Choosing moments to bound the energy of 1,8-diphenyloctatetraene in the Hubbard model

The molecule is C₂₀H₁₈, with the SMILES C(C=CC=Cc1ccccc1)=CC=Cc1ccccc1. Its 20 carbons, numbered in that order, have one π orbital each, and the 21 bonds are 1–2–…–11, 12–13–…–20, 1–12, 6–11 and 15–20. The Hamiltonian is H = −Σ tᵢⱼhᵢⱼ + U Σ nᵢ↑nᵢ↓, where hᵢⱼ = Σσ (c†ᵢσ cⱼσ + h.c.) hops along a bond. The hopping tᵢⱼ is 1.1 on 1–12, 2–3, 4–5 and 13–14, 0.9 on 1–2, 3–4, 5–6, 12–13 and 14–15, and 1 on the other bonds, with U = 2.

E₀ is the lowest energy of this finite lattice model with 20 π electrons. Which of nine families of constraints raise a lower bound on it most cheaply?

Bounds are rounded outwards (lower ones down, upper ones up), and in the table of candidates, shares between 1.5% and 2% are rounded down. Unless stated otherwise, gaps and percentages come from the printed numbers.

The Hückel levels are ±2.142, ±2.129, ±1.860, ±1.607, ±1.348, ±1.088, ±1 (twice), ±0.760 and ±0.385, so 20 free electrons close a shell below a gap of 0.770, at a total of −26.64. With the interaction, the best determinant found, which breaks spin symmetry with |n↑ − n↓| up to 0.19, gives E₀ ≤ −16.6416, and a matrix-product state of bond dimension 200 gives E₀ ≤ −18.0605. Their difference, 1.4189, serves as the correlation energy.

A ground state makes the matrix ⟨A†B⟩ positive semidefinite for A, B in any list of operators, and has ⟨A†(Σnᵢ − 20)⟩ = 0, so the least ⟨H⟩ under these conditions is a lower bound. The first list has 1, cᵢσ, nᵢ, nᵢ↑nᵢ↓, cᵢ↑cᵢ↓, the spins Sᵢ and their adjoints. Averaging over spin rotations, particle–hole conjugation and the eight permutations of the atoms that preserve H leaves 313 unknown moments, and the bound is −26.6390, which up to rounding is no better than dropping the interaction. No state has the optimal moments found. They make atom 6 empty, single and double with probabilities p₀ = 0.000, p₁ = 1.000 and p₂ = 0.000, for which Cauchy–Schwarz limits √(⟨h₅₆⟩² + ⟨h₆₇⟩² + ⟨h₆,₁₁⟩²) to √(8p₁)(√p₀ + √p₂) = 0.00, yet they have √(0.773² + 1.228² + 1.228²) = 1.90.

At atom 6 the equations of motion are
  [c₆↑, H] = −0.9c₅↑ − c₇↑ − c₁₁↑ + 2n₆↓c₆↑,
  [n₆↓c₆↑, H] = 2n₆↓c₆↑ − 0.9(n₆↓c₅↑ − S⁻₆c₅↓ + c†₅↓c₆↑c₆↓) − (n₆↓c₇↑ − S⁻₆c₇↓ + c†₇↓c₆↑c₆↓) − (n₆↓c₁₁↑ − S⁻₆c₁₁↓ + c†₁₁↓c₆↑c₆↓).
They suggest some of these nine candidates, each taken together with adjoints, spin-rotated images and i ↔ j:
- Hubbard operators: nᵢ↓cᵢ↑ on the 20 atoms
- bond hops: c†ᵢσ cⱼσ′ on the 21 bonds
- spin-dressed electrons: Sᶻᵢcⱼ↑ + S⁻ᵢcⱼ↓ on the 21 bonds
- charge-dressed electrons: nᵢcⱼ↑ on the 21 bonds
- assisted hops: Σσ (nᵢ,−σ − ½)c†ᵢσ cⱼσ on the 21 bonds
- distant charge dressings: nᵢcₖ↑ on the 24 pairs i, k two bonds apart
- distant hops: c†ᵢσ cₖσ′ on the 24 pairs i, k two bonds apart
- three-site density matrices: ρ ⪰ 0 on the 24 connected triples
- stationarity conditions: ⟨[H, A†B]⟩ = 0, true of any eigenstate, for A and B of the form cᵢ↑ or nᵢ↓cᵢ↑

Each round tries every candidate left. The table gives the share of the remaining gap that it closes, and in brackets the moments that it adds. Of those that close at least 2% and a third of the round's largest share, the best per added moment is kept. A row ends when its family is kept. Nothing tried in round 6 reaches 2%, so we stop there. Figures for sets whose bounds aren't printed use unrounded values.

candidate | round 1 | round 2 | round 3 | round 4 | round 5 | round 6
Hubbard operators | 91% (95)
bond hops | 86% (350) | 0% (350) | 7% (341) | 5% (307) | 0.1% (307) | 1% (307)
spin-dressed electrons | 0% (233) | 55% (336)
charge-dressed electrons | 57% (233) | 23% (336) | 5% (532) | 18% (491)
assisted hops | 41% (690) | 0% (682) | 0% (682) | 0.1% (598) | <0.1% (598) | 0.2% (564)
distant charge dressings | 0% (262) | 8% (382) | 10% (613) | 11% (581) | 18% (772)
distant hops | 0% (557) | 0% (541) | 2% (515) | 0% (506) | 0% (489) | 0% (465)
three-site density matrices | 71% (306) | 13% (282) | 10% (241)
stationarity conditions | 0% (122) | 0% (88) | 1% (88) | 4% (79) | 1.5% (79) | 1.8% (79)

round | added | moments | largest block | seconds for the kept set | E₀ ≥ | gap/correlation energy
1 | Hubbard operators | 408 | 16 | 0.2 | −18.8156 | 53%
2 | spin-dressed electrons | 744 | 31 | 0.6 | −18.4031 | 24%
3 | three-site density matrices | 985 | 31 | 1.7 | −18.3677 | 22%
4 | charge-dressed electrons | 1476 | 46 | 4.2 | −18.3111 | 18%
5 | distant charge dressings | 2248 | 62 | 11 | −18.2664 | 15%

The spin-dressed electrons work together with the Hubbard operators: they raise the bound by under 0.001 in round 1, but by 0.4125 in round 2. Once the Hubbard operators are in, the gain from bond hops falls from 7.342 to under 0.001. Leaving one family out of the final set multiplies its gap by 2.3 (Hubbard operators), 1.89 (spin-dressed electrons), 1.21 (three-site density matrices), 1.34 (charge-dressed electrons) and 1.22 (distant charge dressings).

Here are some uncertified moments of the optima found, beside the symmetry-averaged trial state's. Spin correlations are left out where the energy needn't fix them yet.

moment | round 1 | round 2 | round 5 | trial state
⟨n₁↑n₁↓⟩ | 0.144 | 0.160 | 0.165 | 0.172
⟨n₃↑n₃↓⟩ | 0.143 | 0.159 | 0.165 | 0.172
⟨n₄↑n₄↓⟩ | 0.148 | 0.162 | 0.166 | 0.172
⟨n₅↑n₅↓⟩ | 0.139 | 0.156 | 0.162 | 0.170
⟨n₆↑n₆↓⟩ | 0.165 | 0.181 | 0.185 | 0.192
⟨n₇↑n₇↓⟩ | 0.148 | 0.165 | 0.170 | 0.181
⟨n₈↑n₈↓⟩ | 0.156 | 0.169 | 0.173 | 0.181
⟨h₁₂⟩ | 0.943 | 0.873 | 0.858 | 0.781
⟨h₁,₁₂⟩ | 1.418 | 1.492 | 1.508 | 1.572
⟨h₃₄⟩ | 0.929 | 0.861 | 0.847 | 0.773
⟨h₄₅⟩ | 1.457 | 1.521 | 1.534 | 1.597
⟨h₅₆⟩ | 0.818 | 0.771 | 0.763 | 0.701
⟨h₆₇⟩ | 1.127 | 1.155 | 1.161 | 1.184
⟨h₇₈⟩ | 1.269 | 1.276 | 1.274 | 1.280
⟨S₁·S₂⟩ | – | −0.162 | −0.136 | −0.096
⟨S₁·S₁₂⟩ | – | −0.377 | −0.363 | −0.379
⟨S₃·S₄⟩ | – | −0.158 | −0.132 | −0.093
⟨S₄·S₅⟩ | – | −0.389 | −0.375 | −0.391
⟨S₅·S₆⟩ | – | −0.130 | −0.100 | −0.071
⟨S₆·S₇⟩ | – | −0.227 | −0.209 | −0.207

With the multipliers checked in interval arithmetic, the families kept give −18.2664 ≤ E₀ ≤ −18.0605. For other values of U, here is the bracket with the first list and Hubbard operators, and the share of it that one more family closes.

U | 1 | 4 | 8 | 16
E₀ ≤ | −21.991 | −12.364 | −6.997 | −3.637
E₀ ≥ | −22.224 | −14.066 | −8.972 | −4.987
bond hops | 0% | 0% | 0% | 0%
spin-dressed electrons | 51% | 53% | 54% | 57%
charge-dressed electrons | 23% | 21% | 20% | 16%
assisted hops | 0% | 0% | 0% | 0%
distant charge dressings | 13% | 4% | 1% | 0.1%
distant hops | 0% | 0% | 0% | 0%
three-site density matrices | 10% | 21% | 38% | 55%
stationarity conditions | 0% | 0% | 0% | 0%